Casimir inequalities for a spin-(½, 2, 1, 1) Heisenberg strip with four sites, three triangles and one pendant spin per cell

Each cell n ∈ ℤ has spins aₙ, bₙ, cₙ and dₙ of lengths ½, 2, 1 and 1 (ħ = 1), and

H = Σₙ [aₙ·bₙ + aₙ·cₙ + dₙ·aₙ₊₁ + aₙ·dₙ + cₙ·aₙ₊₁ + cₙ·dₙ + dₙ·cₙ₊₁].

Bound the ground-state energy per cell, e, in exact rationals by adding angular momenta.

Bounds and percentage ranges are rounded outwards (lower ends down, upper ends up), but a fraction's decimal after ≈ is rounded to the nearest. The gap and percentages come from the printed bounds.

Averaged over n, let x = ⟨aₙ·bₙ⟩, y = ⟨aₙ·cₙ + dₙ·aₙ₊₁⟩/2, z = ⟨aₙ·dₙ + cₙ·aₙ₊₁⟩/2, u = ⟨cₙ·dₙ⟩ and v = ⟨dₙ·cₙ₊₁⟩, so that e = x + 2y + 2z + u + v. A block here is two groups of spins, with one coupling inside each and one between them. The pairs in a group of total length A add up to [A(A + 1) − Σs(s + 1)]/2, and groups of lengths A ≥ B have a scalar product in [−B(A + 1), AB]. A block's lowest level, averaged over its images under the lattice's symmetries, is a linear inequality on the means, and a linear program combines these.

Single bonds give x ≥ −3/2, y ≥ −1, z ≥ −1, u ≥ −2 and v ≥ −2, so e ≥ −3/2 − 2 − 2 − 2 − 2 = −19/2 = −9.5.

Blocks of three spins:
- a₁·(b₁ + d₁) ≥ −½×(3 + 1), so x + z ≥ −2 (the last optimum had −5/2).
- (c₁ + d₁ + a₂)² ≥ 3/4 (spin ½ or more) puts its three pairs' sum at or above (3/4 − 2×2 − 3/4)/2, so y + z + u ≥ −2 (was −4).
- (d₁ + a₂ + c₂)² ≥ 3/4 (spin ½ or more) puts its three pairs' sum at or above (3/4 − 2×2 − 3/4)/2, so 2y + v ≥ −2 (was −4).
- c₂·(d₁ + a₃) ≥ −1×(3/2 + 1), so z + v ≥ −5/2 (was −3).
- d₁·(c₁ + c₂) ≥ −1×(2 + 1), so u + v ≥ −3 (was −4).
Then e = (x + z) + (4/5)(y + z + u) + (3/5)(2y + v) + (1/5)(z + v) + (1/5)(u + v) ≥ −2 − 8/5 − 6/5 − 1/2 − 3/5 = −59/10 = −5.9. An optimal point is x = −13/10, y = −1/10, z = −7/10, u = −6/5, v = −9/5.

Blocks of four spins:
- a₂·(c₁ + b₂ + d₂) ≥ −½×(4 + 1), so x + 2z ≥ −5/2 (was −27/10).
- With d₁ + a₂ of length ½ or 3/2, (c₁ + c₂)·(d₁ + a₂) + 2 d₁·a₂ is at least −3/2 − 2 = −7/2 or −9/2 + 1 = −7/2, so 3y + z + u + v ≥ −7/2 (was −4).
Then e = (2/3)(x + z) + (1/3)(x + 2z) + (2/3)(3y + z + u + v) + (1/3)(u + v) ≥ −4/3 − 5/6 − 7/3 − 1 = −11/2 = −5.5. An optimal point is x = −3/2, y = 0, z = −1/2, u = −3/2, v = −3/2. Such blocks of five or six gain nothing in x, y, z, u and v alone.

Bring in the uncoupled p = ⟨cₙ·cₙ₊₁ + dₙ·dₙ₊₁⟩/2, which must cancel in the end:
- With c₁ + a₂ + c₂ of length ½, 3/2 or 5/2, 5 d₁·(c₁ + a₂ + c₂) + 2 (c₁·a₂ + c₁·c₂ + a₂·c₂) is at least −5 − 4 = −9, −25/2 − 1 = −27/2 or −35/2 + 4 = −27/2, so 7y + 2z + 5u + 5v + 2p ≥ −27/2.
- With c₁ + c₂ and d₁ + a₂ of lengths (0, ½), (0, 3/2), (1, ½), (1, 3/2), (2, ½) or (2, 3/2), 4 (c₁ + c₂)·(d₁ + a₂) + c₁·c₂ + 8 d₁·a₂ is at least −10, 2, −13, −7, −13 or −13, so 12y + 4z + 4u + 4v + p ≥ −13.
- With c₁ + a₂ of length ½ or 3/2, −3 c₂·(c₁ + a₂) + 2 c₁·a₂ is at least −3/2 − 2 = −7/2 or −9/2 + 1 = −7/2, so −3y + 2z − 3p ≥ −7/2.
Then e = (20/21)(x + z) + (1/21)(x + 2z) + (3/35)(7y + 2z + 5u + 5v + 2p) + (1/7)(12y + 4z + 4u + 4v + p) + (11/105)(−3y + 2z − 3p) ≥ −40/21 − 5/42 − 81/70 − 13/7 − 11/30 = −227/42 ≈ −5.4048. An optimal point is x = −3/2, y = −1/14, z = −1/2, u = −10/7, v = −4/3, p = 19/21.

Bring in the uncoupled q = ⟨bₙ·cₙ + dₙ·bₙ₊₁⟩/2, r = ⟨bₙ·dₙ + cₙ·bₙ₊₁⟩/2 and t = ⟨cₙ·dₙ₊₁⟩, which must cancel in the end:
- With c₁ + d₁ + b₂ + c₂ + d₂ of length 0, 1, 2, 3, 4, 5 or 6, 8 a₂·(c₁ + d₁ + b₂ + c₂ + d₂) + c₁·d₁ + c₁·b₂ + c₁·c₂ + c₁·d₂ + d₁·b₂ + d₁·c₂ + d₁·d₂ + b₂·c₂ + b₂·d₂ + c₂·d₂ is at least −7, −14, −16, −17, −17, −16 or −14, so 8x + 16y + 16z + 2u + v + 2p + 2q + 2r + t ≥ −17.
- With a₂ + b₂ + c₂ of length ½, 3/2, 5/2 or 7/2, −5 c₁·(a₂ + b₂ + c₂) + 2 (a₂·b₂ + a₂·c₂ + b₂·c₂) is at least −5/2 − 8 = −21/2, −15/2 − 5 = −25/2, −25/2 + 0 = −25/2 or −35/2 + 7 = −21/2, so 2x + 2y − 5z − 5p + 2q − 5r ≥ −25/2.
- With d₁ + c₂ and a₂ + b₂ of lengths (0, 3/2), (0, 5/2), (1, 3/2), (1, 5/2), (2, 3/2) or (2, 5/2), −10 (d₁ + c₂)·(a₂ + b₂) + 15 d₁·c₂ + 4 a₂·b₂ is at least −36, −26, −36, −36, −21 or −31, so 4x − 20y + 15v − 20q ≥ −36.
- With c₁ + b₂ + d₂ of length 0, 1, 2, 3 or 4, 8 a₂·(c₁ + b₂ + d₂) + c₁·b₂ + c₁·d₂ + b₂·d₂ is at least −5, −12, −14, −15 or −15, so 8x + 16z + 2r + t ≥ −15.
- With c₁ + d₁ + c₂ + d₂ of length 0, 1, 2, 3 or 4, −b₂·(c₁ + d₁ + c₂ + d₂) + c₁·d₁ + c₁·c₂ + c₁·d₂ + d₁·c₂ + d₁·d₂ + c₂·d₂ is at least −4, −5, −5, −4 or −2, so 2u + v + 2p − 2q − 2r + t ≥ −5.
- With c₁ + d₁ of length 0, 1 or 2, −2 d₂·(c₁ + d₁) + c₁·d₁ is at least 0 − 2 = −2, −2 − 1 = −3 or −4 + 1 = −3, so u − 2p − 2t ≥ −3.
- With b₂ + c₂ of length 1, 2 or 3, −3 c₁·(b₂ + c₂) + b₂·c₂ is at least −3 − 3 = −6, −6 − 1 = −7 or −9 + 2 = −7, so −3p + q − 3r ≥ −7.
Then e = (31489/406552)(8x + 16y + 16z + 2u + v + 2p + 2q + 2r + t) + (1870/50819)(2x + 2y − 5z − 5p + 2q − 5r) + (1039/101638)(4x − 20y + 15v − 20q) + (1689/50819)(8x + 16z + 2r + t) + (76789/508190)(7y + 2z + 5u + 5v + 2p) + (28141/508190)(−3y + 2z − 3p) + (5567/406552)(2u + v + 2p − 2q − 2r + t) + (6321/101638)(u − 2p − 2t) + (339/101638)(−3p + q − 3r) ≥ −535313/406552 − 23375/50819 − 18702/50819 − 25335/50819 − 2073303/1016380 − 196987/1016380 − 27835/406552 − 18963/101638 − 2373/101638 = −261988/50819 ≈ −5.1553.

All two-group blocks of up to six among seven consecutive spins (ordered a₁, b₁, c₁, d₁, a₂, …), with 16 unknowns, give e ≥ −5.0773 from 11 inequalities, a separate certificate that is not printed. The uncoupled p, q, r and t were picked with hindsight, by trying subsets of the means in this program's certificate.

From above, take products of blocks in which two groups at full length are coupled to their least total spin. The projection theorem gives the moments, and a bond between blocks has their product. Periods of 1 and 2 cells were searched.
- Single spins, repeated every cell: point a₁, c₁ up and b₁, d₁ down. Then x = −1, y = (−1/2 + 1/2)/2 = 0, z = (1/2 − 1/2)/2 = 0, u = −1 and v = −1, so e ≤ −3.
- Pairs, repeated every cell: couple b₁ with a₁ to total spin 3/2, pointing up, so that ⟨a₁·b₁⟩ = −3/2, ⟨bᶻ₁⟩ = 9/5 and ⟨aᶻ₁⟩ = −3/10; point c₁ up and d₁ down. Then x = −3/2, y = (3/10 − 3/10)/2 = 0, z = (−3/10 + 3/10)/2 = 0, u = −1 and v = −1, so e ≤ −7/2 = −3.5.
- Up to four spins, repeated every two cells: couple b₁ with a₁ to total spin 3/2, pointing up, so that ⟨a₁·b₁⟩ = −3/2, ⟨bᶻ₁⟩ = 9/5 and ⟨aᶻ₁⟩ = −3/10; couple d₁ + b₂ (spin 3) with a₂ to total spin 5/2, pointing down, so that ⟨d₁·a₂⟩ = −2/3, ⟨a₂·b₂⟩ = −4/3, ⟨dᶻ₁⟩ = −20/21, ⟨bᶻ₂⟩ = −40/21 and ⟨aᶻ₂⟩ = 5/14; couple c₂ + c₃ (spin 2) with d₂ to total spin 1, pointing up, so that, for example, ⟨c₂·d₂⟩ = −3/2, ⟨cᶻ₂⟩ = 3/4 and ⟨dᶻ₂⟩ = −1/2. Then x = (−3/2 − 4/3)/2 = −17/12, y = (−2/3 + 3/20 − 9/40 + 15/56)/4 = −199/1680, z = (15/56 − 9/40 + 2/7 − 5/28)/4 = 3/80, u = (−5/7 − 3/2)/2 = −31/28 and v = (−5/7 − 3/2)/2 = −31/28, so e ≤ −531/140 ≈ −3.7929.

Numerically, locally translation-invariant density matrices on 7 spins certify e ≥ −4.724 (2 s for the best cluster tried), and a matrix-product state of bond dimension 32 certifies e ≤ −4.482 (4 s). The gap between the rational bounds −5.0773 (from all two-group blocks) and −531/140 is 1.28, about 29% of |e| ≈ 4.482. By the numerical bounds, the rational lower bound's own error is 27 to 47% of that gap.

The matrix-product state has x = −1.3934, y = −0.0269, z = −0.2556, u = −1.0490, v = −1.4750, p = 0.6876, q = 0.0751, r = 0.7515 and t = −0.2555 (uncertified). Its excess over −261988/50819, which includes its own error, is the sum of each inequality's slack times its multiplier:

inequality | slack | multiplier | product
8x + 16y + 16z + 2u + v + 2p + 2q + 2r + t ≥ −17 | 0.5327 | 31489/406552 | 0.0413
2x + 2y − 5z − 5p + 2q − 5r ≥ −25/2 | 3.8921 | 1870/50819 | 0.1432
4x − 20y + 15v − 20q ≥ −36 | 7.3374 | 1039/101638 | 0.0750
8x + 16z + 2r + t ≥ −15 | 1.0107 | 1689/50819 | 0.0336
7y + 2z + 5u + 5v + 2p ≥ −27/2 | 1.5557 | 76789/508190 | 0.2351
−3y + 2z − 3p ≥ −7/2 | 1.0067 | 28141/508190 | 0.0557
2u + v + 2p − 2q − 2r + t ≥ −5 | 0.8935 | 5567/406552 | 0.0122
u − 2p − 2t ≥ −3 | 1.0868 | 6321/101638 | 0.0676
−3p + q − 3r ≥ −7 | 2.7578 | 339/101638 | 0.0092

These products, from the rounded means, add up to 0.6729.

With coupling J on the v bonds, e = x + 2y + 2z + u + Jv. Keep to coupled pairs. Other blocks then matter too:
- a₁·(b₁ + c₁) ≥ −½×(3 + 1), so x + y ≥ −2.
- With c₁ + d₁ of length 0, 1 or 2, 4 a₂·(c₁ + d₁) + c₁·d₁ is at least 0 − 2 = −2, −4 − 1 = −5 or −6 + 1 = −5, so 4y + 4z + u ≥ −5.

J | optimal x, y, z, u, v | e ≥
0 to 1/2 | −3/2, −1/2, −1/2, −1, −1/2 | −9/2 − (1/2)J
1/2 to 1 | −3/2, 0, −1/2, −3/2, −3/2 | −4 − (3/2)J
1 to 4 | −3/2, 0, −1/2, −1, −2 | −7/2 − 2J